Casimir bounds for Cr₇ as a 7-site fragment of the face-centred cubic lattice

All 7 sites are Cr³⁺ (s = 3/2). H = Σ J Sᵢ·Sⱼ over 12 bonds (model values, cm⁻¹):
J = 8 on 1–3, 1–4, 2–4, 2–6, 3–5, 5–6
J = 6 on 3–4, 3–6, 3–7, 4–6, 4–7, 6–7
Bound E₀, the lowest of its 16,384 energies, by splitting H into solvable pieces.

Bounds are rounded outwards (lower ones down, upper ones up). Gaps, the slack and its shares come from the printed numbers.

If H is a sum of pieces, E₀ is at least the sum of their lowest eigenvalues. S(A) sums the spins on the sites A, so S(A)² = Σ s(s+1) + 2Σ Sᵢ·Sⱼ. Two such spins of sizes a and b, coupled to c (written a ⊗ b → c), have S(A)·S(B) = [c(c+1) − a(a+1) − b(b+1)]/2. Images are under the 6 symmetries generated by (2 5)(3 4) and (1 2 5)(3 4 6).

Minimizing each bond, E₀ ≥ −6×8×(3/2)×(3/2 + 1) − 6×6×(3/2)×(3/2 + 1) = −315. That would need S₃·S(1,4,5,6,7) = −5×3.75 = −18.75, below its minimum −12.75.

A star is a site with some of its neighbours. A linear program shares the couplings among stars:
  3 S₃·S(1,4,5,7) ≥ −3×(3/2)×(6 + 1) = −31.5 [6 images]
  2 S₁·S(3,4) ≥ −2×(3/2)×(3 + 1) = −12; likewise S₂·S(4,6) and S₅·S(3,6)
Pairs in several pieces get their full J: 2×3 + 2 = 8 on 1–3; 2×3 = 6 on 3–4, 3–7 (and pairs equivalent by symmetry). So E₀ ≥ −6×31.5 − 3×12 = −225. No weights do better: ⟨Sᵢ·Sⱼ⟩ = −3 on 1–3, 1–4, 2–4, 2–6, 3–5, 5–6; −2.25 on 3–4, 3–6, 3–7, 4–6, 4–7, 6–7 obeys all such inequalities at this energy. But it makes S(3,4,6,7)² = 15 + 2×(−6×2.25) = −12, below its minimum 0.

Adding triangles and tetrahedra:
  2 S₃·S(1,5,7) ≥ −2×(3/2)×(9/2 + 1) = −16.5; likewise S₄·S(1,2,7) and S₆·S(2,5,7)
  4 S₇·S(3,4,6) ≥ −4×(3/2)×(9/2 + 1) = −33
  3 S(1,3,4)² ≥ 3×(1/2)×(3/2) = 2.25; likewise S(2,4,6)² and S(3,5,6)²
Pairs in several pieces get their full J: 6 + 2 = 8 on 1–3; 4 + 2 = 6 on 3–7 (and pairs equivalent by symmetry). Subtract the squares' s(s+1) terms, 27×3.75 = 101.25. So E₀ ≥ −3×16.5 − 33 + 3×2.25 − 101.25 = −177. Bicliques such as S(3,4)·S(1,6,7) gain nothing.

S(A)², S(B)² and S(A)·S(B) commute, so mixed pieces are solvable too, bonded or not:
  (12/5) S(3,4,6)·S(1,2,5,7) + (9/5) S(3,4,6)² + (3/4) S(1,2,5,7)² is least at 9/2 ⊗ 6 → 3/2: (12/5)×(−63/2) + (9/5)×(99/4) + (3/4)×42 = 9/20
  (6/5) S₃·S(1,4,5,7) + (9/40) S(1,4,5,7)² is least at 3/2 ⊗ 4 → 5/2: (6/5)×(−15/2) + (9/40)×20 = −9/2 [6 images]
  −(14/5) S₁·S(2,5,6) + (13/10) S(2,5,6)² is least at 3/2 ⊗ 3/2 → 3: −(14/5)×(9/4) + (13/10)×(15/4) = −57/40 [3 images]
  −(1/4) S₁·S(2,6,7) + (3/40) S(2,6,7)² is least at 3/2 ⊗ 5/2 → 4: −(1/4)×(15/4) + (3/40)×(35/4) = −9/32 [6 images]
  −(31/10) S₇·S(1,2,5) + (11/20) S(1,2,5)² is least at 3/2 ⊗ 7/2 → 5: −(31/10)×(21/4) + (11/20)×(63/4) = −609/80
Pairs in several pieces get their full J: 13/5 + 3/2 + 11/10 + 2×9/20 − 2×1/4 − 2×14/5 = 0 on 1–2; 13/5 + 12/5 + 2×6/5 + 9/20 + 3/20 = 8 on 1–3; 12/5 + 2×9/20 − 2×1/4 − 14/5 = 0 on 1–6; 3/2 + 4×9/20 + 2×3/20 − 2×1/4 − 31/10 = 0 on 1–7; 18/5 + 2×6/5 = 6 on 3–4; 12/5 + 2×6/5 + 2×9/20 + 2×3/20 = 6 on 3–7 (and pairs equivalent by symmetry). Subtract the squares' s(s+1) terms, (57/2)×(15/4) = 855/8. So E₀ ≥ 9/20 − 6×9/2 − 3×57/40 − 6×9/32 − 609/80 − 855/8 = −147.

Any state's mean energy bounds E₀ from above. A collinear state with 3, 4, 6 down frustrates 3–4, 3–6, 4–6 and gives −6×18 − 3×13.5 + 3×13.5 = −108. In a coupled state Sᵢ acts as gᵢS(A) (projection theorem), with g = 1 at first. Joining A to B adds the energy K times the product S(A)·S(B), where K = Σ J gᵢgⱼ over the bonds between them:
  Align S(1,5,7) to 9/2: g = 1/3.
  Align S(4,6) to 3: g = 1/2, inner bonds 6×2.25 = 13.5.
  S(1,5,7) with S₃, 9/2 ⊗ 3/2 → 3: product (12 − 24.75 − 3.75)/2 = −8.25, K = 2×8×(1/3) + 6×(1/3) = 22/3, energy −60.5; g scales by (24.75 − 8.25)/12 = 11/8 and −3/8.
  S(1,3,5,7) with S₂, 3 ⊗ 3/2 → 9/2: product (24.75 − 12 − 3.75)/2 = 4.5, K = 0, energy 0; g scales by (12 + 4.5)/24.75 = 2/3 and 1/3.
  S(1,2,3,5,7) with S(4,6), 9/2 ⊗ 3 → 3/2: product (3.75 − 24.75 − 12)/2 = −16.5, K = 2×8×(11/36)×(1/2) + 2×8×(1/3)×(1/2) + 2×6×(−1/4)×(1/2) + 2×6×(11/36)×(1/2) = 49/9, energy −539/6.
So E₀ ≤ 13.5 − 60.5 − 539/6 = −821/6, with S = 3/2.

method | certified E₀ | relative gap to −143.29
12 bonds | ≥ −315.00 | 120%
+ 85 stars | ≥ −225.00 | 57%
+ 8 triangles and tetrahedra | ≥ −177.00 | 24%
+ 12 bicliques | ≥ −177.00 | 24%
17 pieces as above | ≥ −147.00 | 2.6%
best mixed pieces found (<0.1 s) | ≥ −146.76 | 2.4%
SDP, ⟨O†O⟩ ≥ 0 for O linear in the spins (6 moments, <0.1 s) | ≥ −180.01 | 26%
SDP, O quadratic (56 moments, <0.1 s) | ≥ −144.24 | 0.66%
collinear | ≤ −108.00 | 25%
coupled | ≤ −136.83 | 4.5%
diagonalization (blocks ≤ 426, 0.2 s) | −143.30 to −143.29 | 0

Uncertified ⟨Sᵢ·Sⱼ⟩, averaged over images, in the ground state (coupled state in brackets): −2.73 (−2.67) on 1–3, 1.76 (2.13) on 3–4, −2.45 (−2.60) on 3–7. The last split's slack, −143.29 + 147 = 3.71, divides among its pieces by how far their means in that state (from unrounded correlations) exceed their minima:
piece | mean | minimum | share with images
−2.8 S₁·S(2,5,6) + 1.3 S(2,5,6)² | −0.79 | −1.425 | 51%
1.2 S₃·S(1,4,5,7) + 0.225 S(1,4,5,7)² | −4.315 | −4.5 | 30%
−0.25 S₁·S(2,6,7) + 0.075 S(2,6,7)² | −0.220 | −9/32 | 10%
−3.1 S₇·S(1,2,5) + 0.55 S(1,2,5)² | −7.32 | −7.6125 | 8%
2.4 S(3,4,6)·S(1,2,5,7) + 1.8 S(3,4,6)² + 0.75 S(1,2,5,7)² | 0.475 | 0.45 | 1%

Diagonalization finds S = 3/2 for the ground state. It puts other total spins, led by 5/2, above −133.37, so at least 9.92 cm⁻¹ higher.